Boundary terms in a cluster bound for the t–J model on the zigzag ladder at n = 1/2

Spin-½ electrons move on an infinite one-dimensional lattice, and the operators c are projected so that no site is doubly occupied. The bonds are of two types:
  α (first neighbours): j–(j+1), with t = 1, J = 0.4
  β (second neighbours): j–(j+2), with t = 0.8, J = 0.26
Each site has four bonds.

  H = Σ_bonds [−t T_ij + J(S_i·S_j − (1/4) n_i n_j)],

with T_ij = Σ_σ (c†_iσ c_jσ + h.c.), n_i = n_i↑ + n_i↓ and S_i the spin at i. There are n = 1/2 electrons per site, and e is the ground-state energy per site.

Take 5 consecutive sites, numbered 1 to 5. Which equalities between the means of equivalent operators raise its lower bound on e most, starting from equal weights?

Bounds are rounded outwards (lower ones down, upper ones up). Gaps and percentages come from the printed numbers.

Averaging a ground state over the lattice's symmetries keeps its energy and gives equivalent terms equal means. So if a cluster operator h has the same total coefficient, for each type of term, as one cell of H − μ Σ n_i, then e − 0.5μ = ⟨h⟩, which is at least the lowest level λ of h over all sectors of particle number and Sᶻ. Each bound has its own best μ, and a cluster's means refer to a mixture of the lowest states of h with the right density. The cluster has the bonds α 12 23 34 45, β 13 24 35. Equal weights give
  h = −0.25(T_12 + T_23 + T_34 + T_45) − (4/15)(T_13 + T_24 + T_35) + 0.1(S_1·S_2 + S_2·S_3 + S_3·S_4 + S_4·S_5) − 0.025(n_1 n_2 + n_2 n_3 + n_3 n_4 + n_4 n_5) + (13/150)(S_1·S_3 + S_2·S_4 + S_3·S_5) − (13/600)(n_1 n_3 + n_2 n_4 + n_3 n_5) − μ[0.2(n_1 + n_2 + n_3 + n_4 + n_5)],
and e ≥ −1.1508 at μ ≈ 0.22. The largest sector has 30 states. Some of the means that should agree are (uncertified)
  T_12 0.624, T_23 0.583;
  S_1·S_2 −0.101, S_2·S_3 −0.135;
  n_1 n_2 0.171, n_2 n_3 0.200;
  T_13 0.550, T_24 0.599;
  n_1 n_3 0.196, n_2 n_4 0.166;
  n_1 0.503, n_2 0.491, n_3 0.513.

Upper bounds come from trial states. Uncorrelated sites, filled at random, have energy −0.04125. A Fermi sea with one fixed spin direction on each site (a net spin of 0.25 per site) gives e ≤ −0.7082. Matrix-product states of bond dimension 16, 40 and 100 give e ≤ −1.0191, −1.0254 and −1.0266. A gap is the distance from a lower bound to −1.0266, relative to the energy −0.04125 + 1.0266 ≈ 0.9854 gained over the uncorrelated sites.

If operators F and G are equivalent in the lattice, a multiple of F − G may be added to h, and the best one forces ⟨F⟩ = ⟨G⟩. Below, operators are averaged over the permutations generated by (1 5)(2 4). We write S_ij = ½ c†_i σ c_j + h.c. (σ being the Pauli matrices). For the five types of operator whose means disagree most, among simple ones on up to three orbitals, imposing just the most violated relation gives
  T_24 − T_13, with mean 0.049: e ≥ −1.1493;
  n_3 T_24 − n_2 T_13, with mean 0.045: e ≥ −1.1494;
  T_12 − T_23, with mean 0.041: e ≥ −1.1494;
  S_1·S_2 − S_2·S_3, with mean 0.034: e ≥ −1.1479;
  n_3 T_12 − n_2 T_34, with mean 0.034: e ≥ −1.1502.
Each step below makes such trials and keeps the best, reoptimizing all coefficients.
step | F | G | ⟨F⟩, ⟨G⟩ before | both after | lower bound | its rise as a share of the starting gap
1 | S_1·S_2 | S_2·S_3 | −0.101, −0.135 | −0.118 | −1.1479 | 2.3%
2 | n_1 | n_3 | 0.522, 0.478 | 0.503 | −1.1458 | 1.7%
3 | S_2·S_45 | S_1·S_34 | −0.091, −0.108 | −0.101 | −1.1450 | 0.6%
4 | n_2 T_34 | n_1 T_23 | 0.302, 0.284 | 0.300 | −1.1436 | 1.1%
5 | T_24 | T_13 | 0.587, 0.549 | 0.545 | −1.1415 | 1.7%
6 | S_2·S_35 | S_1·S_24 | −0.118, −0.138 | −0.127 | −1.1397 | 1.4%
7 | T_12 | T_23 | 0.620, 0.600 | 0.610 | −1.1387 | 0.8%
8 | S_2·S_14 | S_3·S_14 | −0.137, −0.152 | −0.149 | −1.1374 | 1.0%
9 | n_3 S_1·S_2 | n_1 S_2·S_3 | −0.013, −0.017 | −0.015 | −1.1371 | 0.2%
10 | n_2 n_4 | n_1 n_3 | 0.204, 0.199 | 0.201 | −1.1370 | 0.1%

At step 3 the largest mismatch, 0.019 between n_3 T_12 and n_2 T_34, would have gained 0.0003, against 0.0008 for the one kept. Steps 3, 4, 6, 8 and 9 bring in operators that h did not contain. Rounded to three decimals, the final certificate, at μ = 0.294, adds to h
  −0.096(S_1·S_2 − S_2·S_3) + 0.08(n_1 − n_3) + 0.498(S_2·S_45 − S_1·S_34) + 0.351(n_2 T_34 − n_1 T_23) + 0.279(T_24 − T_13) + 0.42(S_2·S_35 − S_1·S_24) + 0.234(T_12 − T_23) + 0.295(S_2·S_14 − S_3·S_14) + 0.231(n_3 S_1·S_2 − n_1 S_2·S_3) + 0.025(n_2 n_4 − n_1 n_3).
With 0, 1, 2, … electrons the lowest levels are about 0.00, −0.93, −1.284, −1.284, −1.284, −0.72. The proved minimum gives e ≥ −1.2841 + 0.294 × 0.5 = −1.1371. A separate certificate, not shown, has less rounded coefficients, and its own minimum over all particle numbers gives −1.1370.

Optimizing the weights of H's terms imposes 8 relations and gives −1.1421. Whole families add to that:
family | more relations | lower bound | share of that gap closed
+ S_k·S_ij | 6 | −1.1367 | 4.7%
+ n_k S_i·S_j | 6 | −1.1383 | 3.3%
+ n_k T_ij | 6 | −1.1404 | 1.5%
+ the families on up to three orbitals together | 20 | −1.1360 | 5.3%
The single families' largest mismatches at the optimized weights are S_2·S_14 −0.145 against S_3·S_14 −0.154; n_2 S_3·S_5 −0.011 against n_1 S_2·S_4 −0.017; n_3 T_14 0.131 against n_2 T_14 0.124.
The family n_k n_i n_j, with two relations, gains next to nothing alone and has no row. The last row took 0.1 s from a warm start, and the ten chosen relations reach 93% of its gain over their starting point.

The gap 0.1094 of the best bound splits among the terms of H by the difference of their uncertified means:
term | coefficient per site | mean in the bound | in the best trial state | part of the gap
T_ij on α bonds | −1 | 0.615 | 0.579 | 0.036
S_i·S_j on α bonds | 0.4 | −0.119 | −0.111 | 0.003
n_i n_j on α bonds | −0.1 | 0.184 | 0.194 | −0.001
T_ij on β bonds | −0.8 | 0.527 | 0.447 | 0.064
S_i·S_j on β bonds | 0.26 | −0.080 | −0.049 | 0.008
n_i n_j on β bonds | −0.065 | 0.201 | 0.212 | −0.001

Result: −1.1360 ≤ e ≤ −1.0266, a gap of 11%. The lower bound comes from adding the families on up to three orbitals together, by a separate certificate that is not shown. The best mean-field energy found, −0.7082, is too high by 0.3184 to 0.4278.